Moment hierarchy for the spin-1/2 Heisenberg model on the diamond-decorated simple cubic lattice, J = (1, 1)

Spins 1/2 sit on the infinite simple cubic lattice with every bond replaced by a bonded pair of sites, each joined to both its ends. Its 3D cell has seven sites (A, B1 to B6), and B1(0,1,0) is B1 shifted by (0,1,0) cells. Each cell's 15 bonds form two symmetry classes:
class 1, J₁ = 1: A–B1, A–B1(0,1,0), A–B2, A–B2(0,1,0), A–B3, A–B3(−1,0,0), A–B4, A–B4(−1,0,0), A–B5, A–B5(0,0,1), A–B6, A–B6(0,0,1) (making a connected net)
class 2, J₂ = 1: B1–B2, B3–B4, B5–B6 (making dimers)
H = Σ J Sᵢ·Sⱼ counts each bond once, with ħ = 1. Bound the ground-state energy per site, e.

Bounds and proved ranges are rounded outwards (lower ends down, upper ends up). Gaps and percentages come from the printed numbers.

Let c₁, c₂ be the means of ⟨S·S⟩ over each class. Then e = (12/7)c₁ + (3/7)c₂. Adding angular momenta shows 12c₁ ≥ −7/2 on a twelve-arm star and 2c₁ + c₂ ≥ −3/4 on a triangle (A, B1, B2). Multiplying by 1/14 and 3/7 and summing gives e ≥ −0.5715.

Any state bounds e from above. These repeat a unit along the given cell vectors, perhaps with commuting or disjoint gates on top, so that interval arithmetic can evaluate them on the infinite lattice.
optimized unit | repeated by | e ≤
seven unentangled spins | (1,0,0) (0,1,0) (0,0,1) | −0.3214
seven spins with 15 commuting gates exp(−iθSᶻSᶻ), one a bond, in local axes | (1,0,0) (0,1,0) (0,0,1) | −0.3870
one 14-site cluster | (1,0,0) (0,1,1) (0,1,−1) | −0.3614
one 14-site cluster joined by two 4-site gates | (1,0,0) (0,1,1) (0,1,−1) | −0.3821

The matrix ⟨P†Q⟩ over any list of operators is positive semidefinite in every state. A ground state averaged over symmetries keeps its energy, so entries can be equated under translations and 96 point operations, and many vanish or coincide by spin symmetries and time reversal. Optimizing over the remaining entries, or moments, is a semidefinite program, whose dual certificate is verified in interval arithmetic. Lists are centred on A and B1, with 1 included, and reach is the sum of an operator's sites' distances from the centre, in bonds. For example, with A, B1, B2 as sites 0 to 2, the matrix's real part, summed over components, includes
P \ Q | S₀ | S₁ | S₂ | iS₀×S₁ | iS₀×S₂
S₀ | 3/4 | c₁ | c₁ | −c₁ | −c₁
S₁ | c₁ | 3/4 | c₂ | c₁ | 0
S₂ | c₁ | c₂ | 3/4 | 0 | c₁
iS₀×S₁ | −c₁ | c₁ | 0 | 3/8 − (1/2)c₁ | (1/2)c₂
iS₀×S₂ | −c₁ | 0 | c₁ | (1/2)c₂ | 3/8 − (1/2)c₁

rung | operators added (how many at each centre) | moments | e ≥ | relative gap to −0.3870 | uncertified c₁, c₂ | seconds
1 | Sᵢ to reach 1 (13+4) | 7 | −0.9643 | 149% | −0.75, 0.75 | <0.1
2 | Sᵢ to reach 4 (97+126) | 86 | −0.9643 | 149% | −0.75, 0.75 | 0.4
3 | Sᵢ·Sⱼ on bonds to reach 8 (180+201) | 299 | −0.5715 | 48% | −0.29, −0.17 | 2
4 | Sᵢ×Sⱼ on bonds to reach 5 (90+55) | 460 | −0.4818 | 24% | −0.22, −0.25 | 3
5 | rank-2 SᵢSⱼ on bonds to reach 6 (120+55) | 504 | −0.4800 | 24% | −0.24, −0.16 | 3
6 | products of spins two steps apart to reach 3 (198+123) | 1153 | −0.4420 | 14% | −0.20, −0.25 | 8
7 | Sᵢ·Sⱼ on bonds to reach 9 (336+285); rank-2 SᵢSⱼ on bonds to reach 10 (414+285); three-spin products to reach 4 (336+176) | 3442 | −0.4070 | 5.2% | −0.17, −0.27 | 93
Rank 2 is the symmetric traceless part of the tensor product, and pairs two steps apart get all three products. Three-spin products live on connected triples, as Sᵢ(Sⱼ·Sₖ) and Sᵢ·(Sⱼ×Sₖ). The levels of a bond require −c₂ ≥ −0.25, but rungs 1 and 2 have −0.75 and −0.75. Rung 3 has 0.17.

Starting from rung 6's −0.4420, each group of operators is either dropped or extended by one shell, and the extensions' gains were used to choose rung 7:
operators | e ≥ if dropped | next reach (how many) | moments | e ≥ if extended
Sᵢ | −0.4532 | 5 (253+152) | 1209 | −0.4420
Sᵢ·Sⱼ on bonds | −0.4586 | 9 (336+285) | 1421 | −0.4420
Sᵢ×Sⱼ on bonds | −0.4501 | 6 (120+55) | 1153 | −0.4420
rank-2 SᵢSⱼ on bonds | −0.4420 | 7 (180+155) | 1527 | −0.4420
products of spins two steps apart | −0.4800 | 4 (558+393) | 2511 | −0.4420
three-spin products | absent | 2 (264+12) | 1399 | −0.4088
Dropping products of spins two steps apart costs most, 0.038 or 69% of that rung's gap. Of the extensions that were run, that of three-spin products gains most, 0.0332 or 60% of that rung's gap. Adding Sᵢ·Sⱼ on bonds gained 0.3928 at first, but only 0.0166 of that is lost by dropping them now.

Rung 7 raises the −0.5715 worked out above to −0.4070, with a separate certificate that isn't printed. So −0.4070 ≤ e ≤ −0.3870, which is 0.0656 to 0.0856 below the unentangled state's −0.3214. Diagonalizing 14 sites with periods (1,1,0) (1,0,1) (0,1,1) gives an uncertified −0.3929. Minimizing and maximizing a mean under rung 6 and e ≤ −0.3870 bounds it too.
symmetry-averaged mean | rung 7, uncertified | best trial state | proved range
c₁ | −0.169 | −0.288 | −0.290 to −0.076
c₂ | −0.273 | 0.250 | ≥ −0.598
S·S on A–A(1,0,0) (2 steps) | 0.099 | not run | ≥ −0.151
S·S on A–B1(1,0,0) (3 steps) | −0.062 | not run | −0.249 to 0.100
S·S on A–B1(0,−1,0) (3 steps) | −0.062 | not run | −0.288 to 0.184
S·S on A–A(1,1,0) (4 steps) | 0.075 | not run | ≥ −0.198
S·S on A–A(2,0,0) (4 steps) | 0.074 | not run | not run

At other values of J₂, rung 6 and a state with commuting gates, its repeating unit and angles chosen afresh for each row, give these bounds, beside the rung's uncertified means:
J₂ | e ≥ | e ≤ | relative gap | c₁ | c₂ | S·S on A–A(1,0,0)
0.25 | −0.4702 | −0.4673 | 0.62% | −0.29 | 0.25 | 0.20
0.5 | −0.4435 | −0.4405 | 0.68% | −0.29 | 0.25 | 0.20
0.75 | −0.4281 | −0.4138 | 3.5% | −0.25 | 0.005 | 0.18
1.25 | −0.4757 | −0.4226 | 13% | −0.16 | −0.38 | 0.13
1.5 | −0.5225 | −0.4842 | 7.9% | −0.12 | −0.49 | 0.08
2 | −0.6429 | −0.6428 | 0.016% | −0.08 | −0.60 | 0.04